Freezing one spin at a time: a lower bound for a 16-site piece of the square lattice in the Hubbard model

The sites, with one orbital each, lie on a square grid:

 1   2   3   4
 5   6   7   8   9
10  11      12  13  14
                15  16

The 21 nearest-neighbour bonds are 1–2–3–4, 5–6–7–8–9, 10–11, 12–13–14, 15–16, 1–5, 2–6, 3–7, 4–8, 5–10, 6–11, 8–12, 9–13, 13–15 and 14–16. The Hamiltonian is H = −Σ tᵢⱼhᵢⱼ + U Σ nᵢ↑nᵢ↓, where hᵢⱼ = Σσ (c†ᵢσ cⱼσ + h.c.) hops along a bond. The hopping tᵢⱼ is −0.3 on the diagonals 1–6, 2–5, 2–7, 3–6, 3–8, 4–7, 4–9, 5–11, 6–10, 7–11, 7–12, 8–13, 9–12, 9–14, 12–15, 13–16 and 14–15, and 1 on the other bonds, with U = 3.

We bound E₀, the lowest energy of this finite lattice model with 14 electrons, from below using only 16×16 matrices.

Bounds are rounded outwards (lower ones down, upper ones up), unless marked “about”. Gaps and percentages come from the printed numbers.

The one-electron levels are −2.2338, −1.9828, −1.7533, −1.4344, −1.0789, −0.8795, −0.7702, −0.5628, −0.2850, −0.0256, 0.3097, 0.8455, 1.2418, 2.1144, 2.9627 and 3.5322, so 14 free electrons close a shell below a gap of 0.2074. Minimizing the one-body part and the interaction separately gives about −20.27. From above, the best determinant found, with Sᶻ = 1, gives −11.824 and a matrix-product state of bond dimension 200 gives E₀ ≤ −13.310, a correlation energy of 1.486.

Every multiplet has a state with seven electrons of each spin. Write H = H↑ + H↓, where H↑ has the up spins' one-body terms and half of the interaction. The down electrons don't move in H↑ (a Falicov–Kimball model), so its minimum is found by freezing them on seven sites, raising those by 1.5, and filling the lowest seven levels. H↓ has the same minimum. There are 11,440 patterns, and all were bounded in interval arithmetic in 0.6 s. These are the lowest eight and the highest two. A bond is cut if just one of its ends holds a frozen electron.

frozen on | equivalent patterns | nearest-neighbour bonds cut | moving electrons there | energy ≥
{1, 4, 7, 9, 12, 14, 15} | 1 | 15 | 1.03 | −7.6342
{1, 2, 9, 10, 12, 14, 15} | 1 | 13 | 1.03 | −7.6050
{1, 4, 9, 12, 14, 15, 16} | 1 | 10 | 0.95 | −7.6046
{3, 4, 9, 10, 12, 14, 15} | 1 | 13 | 1.06 | −7.5955
{4, 7, 9, 11, 12, 14, 15} | 1 | 15 | 1.05 | −7.5929
{2, 4, 7, 9, 12, 14, 15} | 1 | 16 | 1.10 | −7.5928
{1, 2, 4, 9, 12, 14, 15} | 1 | 13 | 1.02 | −7.5858
{1, 2, 7, 9, 12, 14, 15} | 1 | 14 | 1.05 | −7.5827
{1, 2, 3, 5, 6, 7, 8} | 1 | 6 | 1.70 | −6.3402
{1, 2, 5, 6, 7, 8, 13} | 1 | 11 | 1.65 | −6.2644

With {1, 4, 7, 9, 12, 14, 15} frozen, the filled levels are −1.997, −1.471, −1.372, −1.099, −0.621, −0.569 and −0.505, and the next is 0.173. Before rounding, the filled levels add up to the table's first energy, so E₀ ≥ 2×(−7.6342) = −15.2684. That closes 72% of the distance from −20.27 to the upper bound and leaves 132% of the correlation energy.

Nothing yet makes the frozen and the moving electrons share one density, as the two spins do at Sᶻ = 0 in any multiplet. Adding Σ wᵢ(nᵢ↑ − nᵢ↓) to H↑ and subtracting it from H↓ leaves H unchanged, and keeps the halves mirror images. A moving electron now pays wᵢ and a frozen one −wᵢ. The table gives densities per spin and site for the pattern above, each rounded on its own, and tuned values of w, with w₁ = 0.

site | frozen | moving | trial state | w
1 | 1 | 0.16 | 0.43 | 0
2 | 0 | 0.47 | 0.45 | 0.02
3 | 0 | 0.60 | 0.43 | 0.02
4 | 1 | 0.16 | 0.44 | −0.03
5 | 0 | 0.70 | 0.45 | 0.06
6 | 0 | 0.68 | 0.47 | 0.11
7 | 1 | 0.16 | 0.45 | 0.07
8 | 0 | 0.69 | 0.45 | 0.11
9 | 1 | 0.13 | 0.40 | −0.04
10 | 0 | 0.62 | 0.45 | 0
11 | 0 | 0.68 | 0.45 | 0
12 | 1 | 0.13 | 0.40 | −0.04
13 | 0 | 0.75 | 0.45 | 0.12
14 | 1 | 0.15 | 0.42 | −0.04
15 | 1 | 0.15 | 0.42 | −0.04
16 | 0 | 0.78 | 0.44 | −0.01

lowest patterns now | bonds cut | filled levels' sum ≥ | Σw over the pattern | energy ≥
{3, 6, 8, 12, 13, 15, 16} | 13 | −6.9924 | 0.27 | −7.2624
{1, 2, 5, 7, 11, 14, 15} | 13 | −7.1895 | 0.07 | −7.2595
{1, 2, 4, 6, 7, 10, 14} | 12 | −7.1284 | 0.13 | −7.2584
{1, 4, 5, 9, 11, 13, 16} | 13 | −7.1576 | 0.1 | −7.2576
{1, 2, 4, 6, 7, 10, 15} | 12 | −7.1269 | 0.13 | −7.2569
{1, 4, 8, 9, 13, 14, 16} | 8 | −7.1460 | 0.11 | −7.2560

So E₀ ≥ 2×(−7.2624) = −14.5248, and the gap shrinks by 38%, to 82% of the correlation energy. For other U and electron numbers N the same steps give:

U | N | a lowest pattern at w = 0 | bonds cut | E₀ ≥ | with tuned w | E₀ ≤ (determinant)
−4 | 14 | {1, 3, 6, 8, 10, 13, 16} | 21 | −39.793 | −39.253 | −36.700
0.5 | 14 | {1, 3, 9, 10, 12, 14, 15} | 15 | −19.101 | −18.834 | −18.682
2 | 14 | {1, 4, 7, 9, 12, 14, 15} | 15 | −16.447 | −15.854 | −14.207
4 | 14 | {1, 4, 9, 12, 14, 15, 16} | 10 | −14.394 | −13.535 | −10.166
8 | 14 | {1, 4, 9, 12, 14, 15, 16} | 10 | −12.534 | −11.558 | −7.493
16 | 14 | {9, 10, 11, 12, 14, 15, 16} | 8 | −11.344 | −10.466 | −6.614
3 | 8 | {1, 10, 11, 12} | 6 | −13.728 | −13.174 | −11.708
3 | 10 | {9, 10, 11, 14, 16} | 6 | −15.239 | −14.449 | −12.562
3 | 12 | {9, 10, 12, 14, 15, 16} | 8 | −15.656 | −14.886 | −12.438
3 | 16 | {1, 4, 6, 9, 10, 12, 14, 15} | 18 | −13.580 | −13.414 | −10.859
3 | 18 | {1, 2, 3, 4, 7, 8, 10, 13, 16} | 13 | −10.071 | −9.852 | −7.338
3 | 20 | {1, 2, 3, 4, 5, 6, 8, 11, 13, 16} | 13 | −5.793 | −5.423 | −3.408